Free energy of the Ising antiferromagnet on a two-dimensional net with coordination 4 and 7

The infinite net has sites A, B and C in each cell (x,y). The bonds are A–A(0,1), A–B, A–B(0,−1), A–B(0,1), A–C, A–C(0,−1), B–B(0,1), B–C(1,−1), B–C(1,1) and their translates, where a bare letter means cell 0. Each site has a spin + or −, and δᵢⱼ is 1 for equal spins and 0 otherwise. The Boltzmann weight has a factor (3/4)^δᵢⱼ for each bond. Up to a shift of the energy's zero, that is H = −ΣJσᵢσⱼ with βJ = −0.144. Z sums these weights on a box of N sites with free boundaries. Bound p = lim (ln Z)/N, which is −βf per site.

Bounds are rounded outwards (lower ones down, upper ones up). Gaps and percentages come from the printed numbers.

The best product state found is uniform. By Gibbs–Bogoliubov, p is at least any state's entropy plus its mean log weight, here ln 2 + (3/2) ln(3/4), so p ≥ 0.2616.

Order the sites by y, then x, then letter, and write the weight as a product of one factor W per site, which depends on that site and on a few earlier ones, its shield. Summing over the last site turns its W into a number R(shield), and so on backwards, so each site multiplies Z by between min R and max R. Moving a positive factor from some sites in one W to their translates in another leaves p unchanged, and can make R more even. Each site is numbered 0, and its shield 1, 2, … is the first k of its list, but always includes those before the semicolon, with which it interacts.
A: C(0,−1), B(0,−1), A(0,−1); C(1,−1), B(−1,−1), B(−1,0), A(−1,0), B(1,−1), A(1,−1), C(−1,0), C(2,−1)
B: A, C(1,−1), B(0,−1), A(0,−1); B(−1,0), B(−1,−1), B(1,−1), A(1,−1), A(−1,0), C(2,−1), C(−1,0)
C: A, B(−1,−1); B(−1,0), B, A(−1,0), C(−1,0), B(−2,0), B(0,−1), A(−2,0), B(1,−1), A(1,−1)
Shield states are listed up to reversing all spins.

With nothing moved, only the sites that interact with site 0 matter.
A: W = (3/4)^(δ₀₁ + δ₀₂ + δ₀₃), so R(+++) = 27/64 + 1 = 91/64, R(++−) = R(+−+) = R(+−−) = 9/16 + 3/4 = 21/16.
B: W = (3/4)^(δ₀₁ + δ₀₂ + δ₀₃ + δ₀₄), so R(++++) = 81/256 + 1 = 337/256, R(++−−) = R(+−+−) = R(+−−+) = 2×9/16 = 9/8, and otherwise R = 75/64.
C: W = (3/4)^(δ₀₁ + δ₀₂), so R(++) = 9/16 + 1 = 25/16, R(+−) = 2×3/4 = 3/2.
Hence 21/16 × 9/8 × 3/2 ≤ e^(3p) ≤ 91/64 × 337/256 × 25/16, and 0.265 ≤ p ≤ 0.358.

At k = 2, move factors from 2,3 of A to 0,1 of B; 1,3 of A to 0,1 of C; 1,3 of B to 0,2 of A and 3,4 of B to 0,1 of B.
A: W = (3/4)^(δ₀₁ + δ₀₂ + δ₀₃) · (29/30)^δ₂₃ · (21/22)^δ₁₃ · (13/12)^δ₀₂, so R(+++) = 0.4217 + 0.9227 ≈ 1.344, R(++−) = 0.609 + 0.750 = 1.359, R(+−+) = 0.537 + 0.776 = 1.313, R(+−−) = 0.725 + 0.589 = 1.314.
B: W = (3/4)^(δ₀₁ + δ₀₂ + δ₀₃ + δ₀₄) · (30/29)^δ₀₁ · (12/13)^δ₁₃ · (27/26)^(δ₀₁ − δ₃₄), so R(++++) = 1.191, R(+++−) = 1.111, R(++−+) = 0.453 + 0.750 = 1.203, R(++−−) = 1.124, R(+−++) = 0.403 + 0.667 = 1.070, R(+−+−) = 1.077, R(+−−+) = 1.167, R(+−−−) = 1.182.
C: W = (3/4)^(δ₀₁ + δ₀₂) · (22/21)^δ₀₁, so R(++) = 33/56 + 1 = 89/56, R(+−) = 11/14 + 3/4 = 43/28.
Hence, rounding outwards, 1.312 × 1.069 × 43/28 ≤ e^(3p) ≤ 1.360 × 1.204 × 89/56, and 0.255 ≤ p ≤ 0.319.

At k = 4, move factors from 2,3 of A to 0,1 of B; 1,2 of A to 0,4 of C; 1,3 of A to 0,1 of C; 1,4 of B to 0,3 of A; 3,4 of B to 0,1 of B and 2,3 of B to 0,3 of C.
A: W = (3/4)^(δ₀₁ + δ₀₂ + δ₀₃) · (26/27)^(δ₁₃ + δ₂₃) · (23/24)^δ₁₂ · (36/35)^δ₀₃, so R(++++) = R(+++−) = 0.3856 + 0.8887 ≈ 1.274, R(++−+) = R(++−−) = 0.539 + 0.739 = 1.278, and otherwise R = 1.279.
B: W = (3/4)^(δ₀₁ + δ₀₂ + δ₀₃ + δ₀₄) · (27/26)^δ₀₁ · (35/36)^δ₁₄ · (16/15)^(δ₀₁ − δ₃₄) · (24/25)^δ₂₃, so R(++++) = 1.182, R(+++−) = 1.169, R(++−+) = 1.183, R(++−−) = 1.111, R(+−++) = 1.110, R(+−+−) = 0.623 + 0.563 = 1.186, R(+−−+) = 0.582 + 0.525 = 1.107, R(+−−−) = 1.127.
C: W = (3/4)^(δ₀₁ + δ₀₂) · (24/23)^δ₀₄ · (27/26)^δ₀₁ · (25/24)^δ₀₃, so R(++++) = 1.635, R(+++−) = 1.652, R(++−+) = 1.651, R(++−−) = 0.584 + 1.087 = 1.671, R(+−++) = 1.597, R(+−+−) = 0.811 + 0.783 = 1.594, R(+−−+) = 1.594, R(+−−−) = 1.594.
Hence, rounding outwards, 1.274 × 1.106 × 1.593 ≤ e^(3p) ≤ 1.280 × 1.186 × 1.672, and 0.269 ≤ p ≤ 0.311.

Next, arbitrary moved factors are optimized for each side separately, the lower one by a local search. The upper bound is then the Markov entropy decomposition, which replaces the entropy per site by that of a site given its shield. Gaps are relative to Δ = p − 0.2616, the gain over uniformly random states, which is 0.0272 at the midpoint of the best bounds.
k | shield states | p ≥ | p ≤ | gap/Δ | time
2 | 14 | 0.267 | 0.308 | 151% | 0.09 s
3 | 16 | 0.271 | 0.306 | 129% | 0.09 s
4 | 24 | 0.276 | 0.301 | 92% | 0.1 s
5 | 48 | 0.2861 | 0.2915 | 20% | 0.1 s
7 | 192 | 0.28844 | 0.28926 | 3.0% | 0.2 s
9 | 768 | 0.28871 | 0.28899 | 1.0% | 0.4 s
11 | 3,072 | 0.288814 | 0.288884 | 0.26% | 6 s

Adding B(−1,−1) for A, B(−1,0) for B and A(−1,0) for C at k = 5 divides the gap by 4.6, while adding B(−1,0) for C at k = 3 removes 15% of it. The Bethe approximation, 0.2926, lies 14% of Δ above the best upper bound. At k = 7, the upper bound is 0.358 with nothing moved, no better with one-site factors, 0.28946 with pairs, no better with triples and 0.28926 with four-site factors, as with all factors.

The local distribution that attains the k = 11 upper bound has, uncertified, ⟨δᵢⱼ⟩ = 0.440, against 0.500 in the product state. With the weight (3/4)^(δᵢⱼ) changed to w^(δᵢⱼ), the bounds on p are these.
w | product state ≥ | k = 7 ≥ | k = 7 ≤
2/5 | −0.532 | −0.458 | −0.434
3/5 | −0.074 | 0.0041 | 0.0094
2/3 | 0.084 | 0.1356 | 0.1382
3/4 | 0.261 | 0.28844 | 0.28926
4/5 | 0.358 | 0.37506 | 0.37540
5/6 | 0.419 | 0.43098 | 0.43116
10/11 | 0.550 | 0.553417 | 0.553432